Choosing N-representability conditions beyond P, Q and G: two O–O σ bonds and three lone pairs of cyclic ozone

Cyclic ozone (O₃, SMILES O1OO1, with its heavy atoms numbered from the left). Bond lengths in Å: O2–O3, O1–O3 1.37. We keep 10 electrons in 7 atom-centred combinations of RHF/def2-SVP orbitals, and freeze the other 14. They are 1 = s(O3), 2 = sp(O1→O3), 3 = sp(O3→O1), 4 = sp(O2→O3), 5 = sp(O3→O2), 6 = p(O2), 7 = p(O3).

H = Σ h_pq E_pq + ½ Σ (pq|rs)(E_pq E_rs − δ_qr E_ps), where E_pq = a_p†a_q + b_p†b_q, and a and b annihilate up and down electrons. Our bounds are for this finite model, defined by these rounded integrals, with h_pq = h_qp, (pq|rs) = (qp|rs) = (rs|pq) and all others zero. Repulsion integrals under 6 were replaced by their mean field. All energies are in millihartree.
h11 = −6123, h22 = −4457, h33 = −6187, h44 = −5246, h55 = −6286, h66 = −4702, h77 = −5908, h12 = −182, h13 = −280, h14 = −118, h15 = −360, h23 = −431, h24 = −119, h25 = −162, h34 = −146, h35 = −239, h45 = −417, h67 = −77
(11|11) = 867, (11|22) = 370, (11|33) = 761, (11|44) = 369, (11|55) = 761, (11|66) = 317, (11|77) = 772, (22|22) = 957, (22|33) = 505, (22|44) = 380, (22|55) = 419, (22|66) = 358, (22|77) = 408, (33|33) = 954, (33|44) = 418, (33|55) = 811, (33|66) = 357, (33|77) = 783, (44|44) = 956, (44|55) = 504, (44|66) = 784, (44|77) = 407, (55|55) = 953, (55|66) = 407, (55|77) = 783, (66|66) = 833, (66|77) = 351, (77|77) = 833
(12|12) = 6, (13|13) = 107, (14|14) = 6, (15|15) = 107, (17|17) = 140, (23|23) = 15, (35|35) = 65, (37|37) = 57, (45|45) = 14, (46|46) = 57, (57|57) = 57
(11|12) = 27, (11|13) = −36, (11|14) = 27, (11|15) = −36, (11|23) = −13, (11|35) = −26, (11|45) = −13, (11|67) = −7, (22|12) = −43, (22|13) = 66, (22|15) = 6, (22|23) = 17, (22|25) = 8, (22|34) = 9, (22|35) = 36, (22|45) = 8, (33|12) = 12, (33|13) = 81, (33|14) = 14, (33|15) = 8, (33|23) = 17, (33|25) = 10, (33|34) = 6, (33|35) = 39, (44|13) = 6, (44|14) = −43, (44|15) = 66, (44|23) = 8, (44|25) = 9, (44|34) = 8, (44|35) = 36, (44|45) = 17, (55|12) = 14, (55|13) = 8, (55|14) = 12, (55|15) = 81, (55|25) = 6, (55|34) = 10, (55|35) = 39, (55|45) = 17, (66|12) = −6, (66|13) = 7, (66|14) = −37, (66|15) = 48, (66|23) = 6, (66|25) = 8, (66|35) = 26, (77|12) = 15, (77|13) = 25, (77|14) = 15, (77|15) = 25, (77|25) = 6, (77|34) = 6, (77|35) = 18
(12|13) = −13, (13|15) = −33, (13|23) = 18, (13|35) = 19, (14|15) = −13, (15|35) = 19, (15|45) = 18, (15|67) = 6, (17|37) = 37, (17|46) = 9, (17|56) = 7, (17|57) = 37, (23|35) = 7, (35|45) = 7, (37|57) = 14, (46|57) = 10

How cheaply can we bound the energy E of the lowest singlet to within 0.3? The variational 2-RDM (two-electron reduced density matrix) lower bound, or bootstrap, is a semidefinite program. Its unknowns are the one- and two-body moments (expectation values), and it minimizes ⟨H⟩ under conditions that the true state meets. The moments that it finds, the minimizer, need not be those of any state. They can be taken real, and averaged over spin rotations and the changes of orbitals' signs that leave H unchanged. We start with the sum rules ⟨N⟩ = 10, ⟨E_pq N⟩ = 10⟨E_pq⟩ and ⟨S²⟩ = 0, and with ⟨O†O⟩ ≥ 0 for every O that removes two electrons (the P condition), adds two (Q) or moves one (G). At each step we try further conditions, going on to larger ones, up to a limit, if none gains much. We shortlist them by their results, and from that list keep the cheapest that meets the target, or else the cheapest that gains at least two thirds as much as the best.

For orbital 1, say, α1 = a1†a1, β1 = b1†b1, α1′ = 1 − α1, n1 = E11, m1 = 2 − n1, q1 = n1 − 1, S1 is its spin, and z1 and s1 project on zero and single occupation. A configuration lists the number of electrons in each orbital. The upper bound comes from a trial state, here the lowest singlet eigenvector, at −33157.171. Its main configurations, with their weights rounded down, are 2111122 39.9%, 2201122 11.4%, 2112022 11.4%, 2110222 11.0%, 2021122 11.0%, 2200222 4.4%. Numbers are computed in floating point unless they are called proved. Proved bounds are rounded outwards. Unproved energies and gains can be off by 1 in their last digit, as we round them so that they add up. Working uses the printed numbers, an expectation value given without working uses the unrounded moments, and a 0 may be a small number rounded.

Step 1. P, Q and G give −33160.920, which leaves a gap of 3.749. We show a few of the moments, rounded, in units of 10⁻⁴. We mostly pick ones that differ a lot from the trial state's, or that a test below depends on.
moment | meaning | trial state | minimizer
m7 | holes in p(O3) | 29 | 45
S2·S4 | spin correlation of sp(O1→O3) and sp(O2→O3) | 122 | 243
S2·S5 | spin correlation of sp(O1→O3) and sp(O3→O2) | −156 | −292
S3·S4 | spin correlation of sp(O3→O1) and sp(O2→O3) | −156 | −292
S3·S5 | spin correlation of sp(O3→O1) and sp(O3→O2) | 122 | 256
E31² | a pair from s(O3) to sp(O3→O1) | −258 | −317
E51² | a pair from s(O3) to sp(O3→O2) | −255 | −317
Against the trial state, the minimizer changes the terms of H that move no electrons by −6.15. Among the others, it saves most on moving a pair from s(O3) to sp(O3→O2) (−0.66), then a pair from s(O3) to sp(O3→O1) (−0.63), then a pair from p(O3) to sp(O3→O1) (−0.42).

Erdahl's T1 condition is ⟨O†O + OO†⟩ ≥ 0 for any sum O of products of three annihilators. The three-body terms cancel. T2 is like T1, but for products of a creator followed by two annihilators. The negative eigenvalues of the whole T1 matrix, over spin orbitals, add up to −202 in those units, with most weight on products of the orbitals 445 (11%), 223 (11%), 455 (10%) and 233 (9%). Those of T2 add up to −2506, led by 5†23 (3%), 5†34 (3%), 5†45 (3%) and 3†23 (3%).

T2′ extends T2 by letting each of its two squares add its own single annihilators, on any of the same orbitals, to O. Braces limit O to some orbitals. Three sets in braces give the orbitals for each of O's three factors. Doublet or quartet limits O to that spin. The stability condition is ⟨[O†, [H, O]]⟩ ≥ 0 for every combination O of the E_pq, which keeps N and S and so can't lower the energy.
A condition's cost is its number of Lagrange multipliers: one for an equation or inequality, and r(r + 1)/2 for each spin block with r rows, which makes 3724 for P, Q and G. Its least eigenvalue is that of its matrix at the current minimizer, in the moments' units, with a row for each distinct product of operators. Its gain is the rise in the bound when we add it and solve again.
To search for good orbitals for a type of condition, we estimate the gains of many choices, solve with up to three of the most promising, and list the best. Other candidates may just take the orbitals of a numbered test. In all we solve with 20 conditions, and list 8.
condition | cost | least eigenvalue | gain
T2′ on {2,4,5}†{2,3}{2,3} | 216 | −4.5 | 0.013
T1 on {2,3,4,5} | 220 | −5.8 | 0.023
T2′ on {2,3,4} | 606 | −4.5 | 0.061
quartet T1 | 630 | 6.6 | 0.000
T2 on {3,4,5}†{2,3}{2,4,5} | 681 | −15 | 0.332
T1 on {1,2,3,4,5} | 875 | −14 | 0.173
stability condition | 1225 | – | 0.000
T2 on {1,3,4,5}†{1,2,3}{2,3,4} | 1896 | −20 | 0.723
Nothing comes from the stability condition, since P, Q and G are the same in any orbitals, so that no rotation of the minimizer can lower its energy. We keep T2 on {1,3,4,5}†{1,2,3}{2,3,4}, and the gap falls to 3.026.

Step 2. The unit is now 10⁻⁵.
moment | meaning | trial state | minimizer
z7 | p(O3) empty | 116 | 228
S2·S5 | spin correlation of sp(O1→O3) and sp(O3→O2) | −1556 | −2402
S2·S7 | spin correlation of sp(O1→O3) and p(O3) | −1 | −54
S3·S5 | spin correlation of sp(O3→O1) and sp(O3→O2) | 1222 | 2019
E37² | a pair from p(O3) to sp(O3→O1) | −1818 | −2794

The negative eigenvalues of T1 add up to −1324, led by 455 (13%), 445 (13%), 223 (11%) and 233 (6%). Those of T2 add up to −18295, led by 5†45 (3%), 4†45 (2%), 5†34 (2%) and 4†25 (2%).

To find the numbered tests, we scan thousands of simple inequalities at the minimizer, and pick a few that it breaks, favouring short ones with a large estimated gain.

(1) This tests the amplitude for moving an electron from sp(O1→O3) to sp(O2→O3) with the T2 operators u = b7†a2a7, v = b6†a2a6 and w = b7†a4a7, writing (u,v) for ⟨u†v + vu†⟩.
(u,u) = ⟨α2α7β7′ + α2′α7′β7⟩ = ⟨½ m7 − z7 + ⅔ S2·S7⟩ = ½(565) − 228 + ⅔(−54) = 18.5
(v,v) = ⟨α2α6β6′ + α2′α6′β6⟩ = ⟨½ m6 − z6 + ⅔ S2·S6⟩ = ½(359) − 94 + ⅔(−43) ≈ 57
(w,w) = ⟨α4α7β7′ + α4′α7′β7⟩ = ⟨½ m7 − z7 + ⅔ S4·S7⟩ = ½(565) − 228 + ⅔(−4) ≈ 52
(u,v) = ⟨−a6†b7†b6a7⟩ = ⟨⅔ S6·S7⟩ = ⅔(−50) ≈ −33
(u,w) = ⟨−a4†a2α7′ + a4†a2β7′⟩ = ⟨⅙ E42m7 − ⅓ E47E72⟩ = ⅙(197) − ⅓(−32) = 43.5
(v,w) = 0
For O = 2u + v − w, (O,O) = 4(18.5) + 57 + 52 + 4(−33) − 4(43.5) − 2(0) = −123, which is impossible. The trial state gives 51.

We can ask that a few orbitals have a positive reduced density matrix, with only the electron numbers and spins that the other orbitals can complete. Its higher moments are new unknowns, shared with any other condition on those orbitals. A density matrix has a row for each allowed state. Higher moments are chosen to make the least eigenvalue as large as possible, even where kept conditions share them.
We solve with 19 conditions, and list 9.
condition | cost | least eigenvalue | gain
quartet T1 on {1,2,3,4,5,6} | 210 | 89 | 0.000
density matrices of all pairs | 315 | 0.05 | 0.000
T2 on {2,4,5} | 423 | −26 | 0.009
density matrix of {2,4,6,7} | 507 | −2.8 | 0.089
T1 on {1,2,3,4,5} | 875 | −82 | 0.098
T2 on {1,3,4,5}†{2,3,5}{3,4,5} | 1896 | −141 | 0.432
T1 on {1,2,3,4,5,7} | 2695 | −128 | 0.246
quartet T2 on {1,2,3,5,7}†{1,3,4,5,7}{2,3,4,5,7} | 2850 | −131 | 1.175
T1 on {2,3,4,5,7}{2,3,4,5,7}{1,3,4,5,6,7} | 4560 | −114 | 0.169
We keep quartet T2 on {1,2,3,5,7}†{1,3,4,5,7}{2,3,4,5,7}, and the gap falls to 1.851.

Step 3. The unit is now 10⁻⁴.
moment | meaning | trial state | minimizer
S2·S5 | spin correlation of sp(O1→O3) and sp(O3→O2) | −156 | −197
S3·S4 | spin correlation of sp(O3→O1) and sp(O2→O3) | −156 | −194
S3·S5 | spin correlation of sp(O3→O1) and sp(O3→O2) | 122 | 158
E31² | a pair from s(O3) to sp(O3→O1) | −258 | −293
E37² | a pair from p(O3) to sp(O3→O1) | −182 | −254

The negative eigenvalues of T1 add up to −85, led by 223 (12%), 445 (9%), 455 (9%) and 233 (8%). Those of T2 add up to −1049, led by 4†25 (3%), 7†45 (2%), 4†45 (2%) and 5†34 (2%).

We solve with 14 conditions, and list 9.
condition | cost | least eigenvalue | gain
density matrices of all pairs | 315 | −0.06 | 0.002
stability condition | 1225 | – | 0.000
T2 on {1,3,4,5}†{2,3,5}{3,4,5} | 1896 | −9.1 | 0.163
T2 on {2,3,4,5} | 2380 | −8.6 | 0.135
T1 on {1,2,3,4,5,7} | 2695 | −9.7 | 0.150
T2′ on {1,3,4,5}†{4,5}{1,2,3,4} | 2891 | −11 | 0.326
quartet T2 on {1,2,3,4,5}†{1,3,4,5,6,7}{2,3,4,5,6,7} | 5565 | −14 | 0.711
all of T1 | 6958 | −10 | 0.277
T2′ on {1,2,3,4,5} | 10455 | −20 | 1.141
We keep T2′ on {1,2,3,4,5}, and the gap falls to 0.710.

Step 4. The unit is now 10⁻⁵.
moment | meaning | trial state | minimizer
m6 | holes in p(O2) | 196 | 351
q5 | excess electrons in sp(O3→O2) | −138 | −31
z7 | p(O3) empty | 116 | 182
q4m6 | excess electrons in sp(O2→O3) times holes in p(O2) | 195 | 350
E37² | a pair from p(O3) to sp(O3→O1) | −1818 | −2424
Against the trial state, the minimizer changes the terms of H that move no electrons by −1.34. Among the others, it saves most on moving a pair from p(O3) to sp(O3→O1) (−0.35), then a pair from p(O3) to sp(O3→O2) (−0.27), then a pair from p(O2) to sp(O2→O3) (−0.24).

The negative eigenvalues of T1 add up to −381, led by 445 (22%), 223 (11%), 455 (11%) and 233 (6%). Those of T2 add up to −3505, led by 7†47 (3%), 7†26 (2%), 6†57 (2%) and 6†45 (2%).

(2) An odd number of electrons in sp(O2→O3) and p(O2) leaves a net spin. With Y = q4 − m6 and T = S4 + S6 + 2 S7, Y + 2Tz is odd, so its square is at least 1, and averaging over rotations gives 3Y² + 4T² ≥ 3.
⟨Y²⟩ = ⟨1 + m6 − s4 + 2 z6 − 2 q4m6⟩ = 100000 + 351 − 63131 + 2(102) − 2(350) = 36724
⟨T²⟩ = ⟨¾ s4 + ¾ s6 + 3 s7 + 2 S4·S6 + 4 S4·S7 + 4 S6·S7⟩ = ¾(63131) + ¾(148) + 3(73) + 2(0) + 4(−8) + 4(−56) ≈ 47422
⟨3Y² + 4T² − 3⟩ = 3(36724) + 4(47422) − 300000 = −140, which is impossible. The trial state gives 6.8.

condition | cost | least eigenvalue | gain
(2) alone | 1 | – | 0.003
density matrix of {4,6,7} | 91 | −1.1 | 0.011
density matrices of all pairs | 315 | −0.29 | 0.000
quartet T2 on {1,2,3,4,5}†{1,3,4,5,6,7}{2,3,4,5,6,7} | 5565 | −4.5 | 0.011
all of T1 | 6958 | −64 | 0.185
T2 on {1,4,5,6,7} | 9150 | −25 | 0.041
T2 on {4,6,7}†{2,4,5,6,7}{1,2,3,4,5,6} | 10608 | −33 | 0.063
T2′ on {2,3,4,5,6,7}†{2,3,4,5,6}{3,4,5,6,7} | 27531 | −79 | 0.169
T2 on {1,2,3,4,5,6} | 27531 | −18 | 0.111
T2′ on {1,2,3,4,5,7} | 30201 | −58 | 0.479
The last addition has cut the gain of quartet T2 on {1,2,3,4,5}†{1,3,4,5,6,7}{2,3,4,5,6,7} from 0.711 to 0.011. We keep T2′ on {1,2,3,4,5,7}, and the gap falls to 0.231.

These four additions cost 45402, and meet the target. Leaving out each addition in turn would lose 0.000, 0.000, 0.000 and 0.479. So T2′ on {1,2,3,4,5}, the costliest that the target can spare, could now be dropped, which would save 10455 and leave a gap of 0.231. For comparison, P, Q and G would leave 2.940 with all of T1 at a cost of 6958, or 0.114 with all of T2′ at a cost of 74781.

For the conditions that we kept, the Lagrange multipliers write H as a constant plus terms with nonnegative expectation values (a sum-of-squares certificate, too long to print). Rounding them and the trial state, checking in exact arithmetic and rounding the result outwards proves −33157.403 ≤ E ≤ −33157.171.
Evaluating the certificate in the trial state shows where the remaining gap is, rounded so as to add up: 0.008 in P, 0.021 in Q, 0.036 in G and 0.166 in T2′ on {1,2,3,4,5,7}. The other conditions have under 0.001 each.